Bounds on the magnetization of the depleted Kondo model on the diamond chain at n = 3/2

Spin-½ electrons move on an infinite one-dimensional lattice with sites A, B and C in each cell. Each site i of kind B or C also has a localized spin ½, labelled i′. Each cell's bonds, with the far end's cell offset in brackets, are A–B, A–C, B–A(1), C–A(1). Coordination numbers are 4 for A, and 2 for B and C.

  H = −Σ_bonds t T_ij + Σ_sites J_K S_i·S_i′,

with T_ij = Σ_σ (c†_iσ c_jσ + h.c.), n_i = n_i↑ + n_i↓ and S_i the spin at i. Here t = 1; J_K = 0 on A; J_K = 1 on B and C. There are n = 3/2 electrons per site, or 9/2 per cell. Let m be twice the total Sᶻ per site, and e(m) the lowest energy per site at that m. How large can m be in a ground state, with and without a field term −b m?

Bounds are rounded outwards (lower ones down, upper ones up), and the lines' intercepts down. Percentages come from the printed numbers, and the percentage of saturation is rounded up.

Lower bounds come from Anderson's argument. In a symmetry-averaged state equivalent terms have equal means, so one cell of H − μ Σ n_i − 2bSᶻ has the same mean as any cluster operator h with the same total coefficient for each type of term. That mean is at least the lowest level of h over all particle numbers. The equivalent sites are B ~ C. The coefficients are optimized on the sites A0 B0 A1, and then on A0 B0 C0 A1 B1, there with T_ij and S_i·S_j allowed on further pairs, in 2 s a point. Sites are named by position, so B1 is site B of cell 1. Upper bounds are from matrix-product states of bond dimension up to 56. The gap between the two is given relative to the energy 0.764 that the lowest trial state gains over uncorrelated sites, filled at random so as to minimize just the on-site terms. These have energy −0.375.

At m = 1/6, with sites numbered from 1 as listed, the coefficients on three sites, at μ = 2.38 and b = 0, round to
  h = −4(T_12 + T_23)/2 + 2 S_2·S_2′ − 2.38(n_1 + n_3)/2 − 4.76 n_2.
With 0, 1, 2, … electrons the lowest levels are about 0.00, −7.52, −12.69, −13.88, −15.066, −15.067, −14.28. The proved minimum gives e ≥ [−15.0669 + 2.38 × 4.5]/3 ≥ −1.453.

At m = 5/6, the coefficients on three sites, at μ = 1.98 and b = 1, round to
  h = −4(T_12 + T_23)/2 + 2 S_2·S_2′ − 1.98(n_1 + n_3)/2 − 3.96 n_2 − 2(Sᶻ_1 + Sᶻ_3)/2 − 4 Sᶻ_2 − 4 Sᶻ_2′.
The levels are about −2.00, −8.93, −13.42, −14.91, −15.400, −15.400, −13.88. The proved minimum gives e ≥ [−15.4001 + 1.98 × 4.5 + 1 × 2.5]/3 ≥ −1.331.

The table's other lower bounds, including all those on 5 sites, come from separate certificates that are not shown. Unless stated otherwise, what follows uses the better lower bound in each row. Full polarization is m = 7/6. Each certificate holds at every m, as a line of slope b below e(m).
m | lower bound, 3 sites | lower bound, 5 sites | upper bound | gap | the better bound's line
0 | −1.453 | −1.272 | −1.139 | 17% | −1.272
1/6 | −1.453 | −1.267 | −1.138 | 17% | −1.273 + 0.031m
1/2 | −1.451 | −1.257 | −1.128 | 17% | −1.275 + 0.035m
5/6 | −1.331 | −1.125 | −1.012 | 15% | −2.37 + 1.494m
7/6 | −0.864 | −0.596 | −0.519 | 10% | –
At full polarization any large enough b will do, so no line is listed.

Without a field, no line may lie above a trial energy at the ground state's m. Here the state with m = 0 reaches −1.139, so m ≤ (−1.139 + 2.370)/1.494 ≤ 0.83. That is 72% of saturation at most. By convexity and spin reversal e(0) is the minimum, so full polarization costs at least −0.596 + 1.139 = 0.543 and at most −0.519 + 1.272 = 0.753 per site. To beat the state with m = 5/6, saturation needs b ≥ (−0.596 + 1.012)/(1/3) ≥ 1.248.

In a field, m minimizes e − bm. A line a + sm and a trial value Φ of e − bm then require a + (s − b)m ≤ Φ.
  At b = 0.3 the state with m = 1/2 reaches −1.278, so m ≥ (−1.278 + 1.272)/(0 − 0.3) ≥ 0.02 and m ≤ (−1.278 + 2.370)/(1.494 − 0.3) ≤ 0.92.
  At b = 0.6 the state with m = 5/6 reaches −1.512, so m ≥ (−1.512 + 1.273)/(0.031 − 0.6) ≥ 0.42 and m ≤ (−1.512 + 2.370)/(1.494 − 0.6) ≤ 0.96.
  At b = 0.9 the state with m = 5/6 reaches −1.762, so m ≥ (−1.762 + 1.275)/(0.035 − 0.9) ≥ 0.56 and m ≤ (−1.762 + 2.370)/(1.494 − 0.9) ≤ 1.03.
  At b = 1.2 the state with m = 5/6 reaches −2.012, so m ≥ (−2.012 + 1.275)/(0.035 − 1.2) ≥ 0.63.

Convexity also brackets the field that holds a given m between chords (lower limits under 0.01 are left out):
  m = 1/6: b ≤ (−1.012 + 1.267)/(2/3) ≤ 0.39
  m = 1/2: b ≤ (−1.012 + 1.257)/(1/3) ≤ 0.74
  m = 5/6: b ≥ (−1.125 + 1.138)/(2/3) ≥ 0.01 and b ≤ (−0.519 + 1.125)/(1/3) ≤ 1.82